Diffusion coefficient of a two-lane exclusion process

Each site of an infinite chain is a rung, with no particle (0), one in the upper (U) or lower (L) lane, or both (2). Strings of adjacent sites change at these rates:
U0 ⇌ 0U: 2 both ways
UL ⇌ 02: 1 both ways
20 ⇌ LU: 1 both ways
2L ⇌ L2: 1/2 both ways
L0 ⇌ 0L: 1 both ways
LU ⇌ 02: 1/2 both ways
20 ⇌ UL: 1/2 both ways
2U ⇌ U2: 1/4 both ways
U ⇌ L: 2 both ways
In equilibrium the sites are independent, and 0, U, L, 2 have probabilities 1/4, 1/4, 1/4, 1/4. Particles are conserved, so there is no gap: if nothing else is conserved, hydrodynamics predicts that a wave of small wave number k relaxes at the rate Dk². Bound the Green–Kubo coefficient D.

Bounds are rounded outwards (lower ones down, upper ones up). Percentages come from the printed bounds, and the one after “at least” is rounded down.

The density is 1, and the particle number's variance per site is χ = 1/2. By the Varadhan–Spohn formula, Dχ is the infimum of ΣPc(d + δG)². The sum is over the forward moves, of probability P, rate c and particle displacement d, and δG is the change in any weighted count G of local patterns. G = 0 gives Dχ ≤ (1/16)(2) + (1/16) + (1/16) + (1/16)(1/2) + (1/16) + (1/16)(1/2) + (1/16)(1/2) + (1/16)(1/4) = 27/64, so D ≤ 27/32.

Upper bounds. Let N count a pattern, with * for any site. Scaling one count optimally removes b²/A, where b = ΣPc·d·δG and A = ΣPc·δG². For G = N(2U) − N(U2), the flux Pc splits by (d, δG), apart from (0, 0), as (0, −1): 3/32, (0, 1): 3/32, (1, −2): 3/256, (1, −1): 5/64, (1, 0): 135/512, (1, 1): 17/256, (1, 2): 1/512. The distinct gains from a pattern of up to 2 sites that contains no 0, alone or less its mirror image:
G | b | A | D ≤
N(UL) | 1/256 | 51/128 | 0.8437
N(U2) | 1/64 | 109/512 | 0.8415
N(L2) | −1/256 | 53/256 | 0.8437
N(LU) − N(UL) | −1/128 | 263/512 | 0.8436
N(2U) − N(U2) | −1/32 | 99/256 | 0.8387
N(2L) − N(L2) | 1/128 | 189/512 | 0.8435
Together, N(2U) − N(U2), N(LU) − N(UL) and N(2L) − N(L2) have A = [[198,−100,−126], [−100,263,109], [−126,109,189]]/512 and b = (−1/32, −1/128, 1/128). The weights −A⁻¹b = (0.129, 0.0491, 0.0363) remove b·A⁻¹b, and give D ≤ 0.8356.

Lower bounds. Take other reversible rates a, of either sign, on the same moves, such that forward minus backward rates in a window equal h(window less its last site) − h(window less its first). Then ΣPa·δG = 0 for every G, and Cauchy–Schwarz gives Dχ ≥ (ΣPad)²/Σ(Pa²/c).
With each rule padded to 2 sites (an odd extra site goes on the right), take a = 10 for U0→0U, 7 for UL→02, 7 for 20→LU, 4 for 2L→L2, 7 for L0→0L, 4 for LU→02, 4 for 20→UL, 1 for 2U→U2, and otherwise 0. Then h = 10[U] + 7[L] + 11[2], where brackets test a pattern. So Dχ ≥ (11/4)²/(297/16), and D ≥ 22/27.

Optimizing over all patterns, or all such rates, within a window:
sites | independent choices of a | D ≥ | D ≤ | seconds
2 | 4 | 0.8148 | 0.83551 | 0.01
3 | 10 | 0.8284 | 0.83489 | 0.07
4 | 51 | 0.83388 | 0.83483 | 1
5 | 192 | 0.83453 | – | 3

So 0.83453 ≤ D ≤ 0.83483, a width of 0.036% of the upper bound. The uncorrelated estimate G = 0 is too high by at least 1.0%. With the same rates at other densities (a on 4 sites, G on 3):
density | bound from G = 0 | D ≥ | D ≤
1/5 | 1.354 | 1.349 | 1.351
1/2 | 1.149 | 1.140 | 1.142
3/2 | 0.5860 | 0.5808 | 0.5812
9/5 | 0.4538 | 0.4521 | 0.4523